The monomer–dimer gas on the medial martini lattice with two types of bond

The infinite medial martini lattice has sites A to F in each cell (r₁,r₂). With a bare letter meaning cell 0, the bonds of type 1 are the translates of A–B, A–C, A–E(1,−1), A–F(0,−1), B–E, C–F, D–E, D–F and E–F(−1,0); those of type 2 are the translates of B–C, B–D and C–D. Dimers cover bonds, no two sharing a site, with activity z on type 1 and 2z on type 2, where z = 1. Bound the pressure p = lim (ln Z)/N per site.

Bounds are rounded outwards (lower ones down, upper ones up). Gaps and percentages come from the printed numbers.

By Heilmann–Lieb the matching polynomial's roots are real, with squares x ≤ 4×5 = 20, as a path continues along bonds of total weight at most 5. So p is the mean of g(x) = ½ ln(1 + x), whose derivatives alternate in sign. By Godsil, ⟨xᵏ⟩ counts closed walks of length 2k on the tree of self-avoiding paths, each outward step weighted by its activity over z.

From A, E or F, the paths of 1, 2, … steps weigh 4, 16, 58, 162, 398, and the closed walks of 2, 4, … steps 4, 4² + 2×5 + 2×3 = 32, 4³ + 2×4×16 + 2×5² + 2×3² + 58 = 318, then 3464 and 39362.
From B, C or D, the paths of 1, 2, … steps weigh 6, 22, 54, 146, 502, and the closed walks of 2, 4, … steps 6, 6² + 2×3 + 2×2×4 = 58, 6³ + 2×6×22 + 2×3² + 2×2×4² + 54 = 616, then 6778 and 76068.
With five rings of 3 bonds per cell, of total weight 15, the mean first departs from that on the tree of all non-reversing paths at k = 3: 482 − 6×15/6 = 467.

For k = 0, 1, …, the moments mₖ = ⟨xᵏ⟩ begin 1, 5, 45, 467, 5121, 57715, 661489, 7674119. The means of (20 − x)xᵏ begin 15, 55, 433, 4219, 44705, 492811.

A Gauss, Radau or Lobatto rule replaces the spectrum by a few weighted nodes with the same moments up to order K, fixing none, one or both ends of x's range as nodes. The others are the roots of a polynomial that is orthogonal under the weight which vanishes at those ends. The rule integrates a Hermite interpolant of g, whose remainder has one sign, so rules with a node at 0 give lower bounds and the others upper bounds.
K = 1: Lobatto gives (3/4) g(0) + (1/4) g(20), so p ≥ 0.380.
   Gauss gives g(5), so p ≤ 0.896.
K = 2: Radau gives (4/9) g(0) + (5/9) g(9), so p ≥ 0.639.
   Radau gives (45/49) g(11/3) + (4/49) g(20) ≈ 0.7073 + 0.1243, so p ≤ 0.832.
K = 3: Lobatto gives (347/866) g(0) + 0.5761 g(433/55) + (31/1334) g(20) ≈ 0 + 0.629 + 0.035, so p ≥ 0.664.
   Gauss, from the roots of 10x² − 121x + 155, gives 0.6143 g(1.456) + 0.38571 g(10.644) ≈ 0.2760 + 0.4734, so p ≤ 0.750.
K = 4: Radau, from the roots of 155x² − 2295x + 6178, gives (839/3089) g(0) + 0.41494 g(3.537) + 0.31345 g(11.27) ≈ 0 + 0.3137 + 0.3929, so p ≥ 0.706.
   Radau, from the roots of 1735x² − 19735x + 22278, gives 0.58366 g(1.2708) + 0.41112 g(10.104) + 0.005218 g(20) ≈ 0.23934 + 0.49485 + 0.00794, so p ≤ 0.743.
K = 5: Lobatto, from the roots of 11139x² − 157987x + 389326, gives 0.2535 g(0) + 0.4121 g(3.175) + 0.3332 g(11.01) + 0.001161 g(20) ≈ 0 + 0.294 + 0.414 + 0.002, so p ≥ 0.710.
   Gauss, from the roots of 839x³ − 14947x² + 63986x − 39128, gives 0.4507 g(0.7313) + 0.2782 g(5.510) + 0.2711 g(11.57) ≈ 0.124 + 0.261 + 0.343, so p ≤ 0.728.
K = 6: Radau, from the roots of 9782x³ − 214051x² + 1335053x − 2041838, gives 0.2109 g(0) + 0.37081 g(2.2697) + 0.1953 g(7.758) + 0.2230 g(11.85) ≈ 0 + 0.2196 + 0.2119 + 0.2847, so p ≥ 0.7162.
   Radau, from the roots of 493448x³ − 8345599x² + 32567447x − 17294822, gives 0.4202 g(0.6285) + 0.28802 g(4.8972) + 0.2914 g(11.39) + 0.0003464 g(20) ≈ 0.10246 + 0.25554 + 0.36671 + 0.00053, so p ≤ 0.7253.

Gaps are relative to the last row's midpoint, p ≈ 0.720, and some odd K are skipped.
K | p ≥ | p ≤ | gap/p
6 | 0.7162 | 0.7253 | 1.3%
7 | 0.7172 | 0.7219 | 0.65%
8 | 0.7193 | 0.7215 | 0.31%
10 | 0.71985 | 0.72045 | 0.083%
12 | 0.72005 | 0.72023 | 0.025%
14 | 0.720097 | 0.720142 | 0.0063%
These rules and 14 exact moments took 0.2 s. The Mayer series begins 5/2 − 45/4 + 467/6 − 5121/8 ≈ −571.0, with growing terms. At K = 8, knowing only x ≤ 40 gives p ≤ 0.7217, and having no ceiling p ≤ 0.7219, which multiply the gap by 1.1 and 1.2.

The covered share of the sites is ρ = ⟨zx/(1 + zx)⟩. Its derivatives in x alternate too, and the rules without the top node are Padé approximants. These are the first few.
ρ ≤ 5z/(1 + 5z) ≤ 0.8334
ρ ≥ 5z/(1 + 9z) = 0.5000
ρ ≤ (50z + 155z²)/(10 + 121z + 155z²) ≤ 0.7168
ρ ≥ (775z + 4500z²)/(155 + 2295z + 6178z²) ≥ 0.6113
ρ ≤ (4195z + 36980z² + 39128z³)/(839 + 14947z + 63986z² + 39128z³) ≤ 0.6754
K = 14 gives 0.65093 ≤ ρ ≤ 0.65130. The Bethe approximation, which ignores rings, gives p ≈ 0.7274, and that lies 1.0% of p above the upper bound.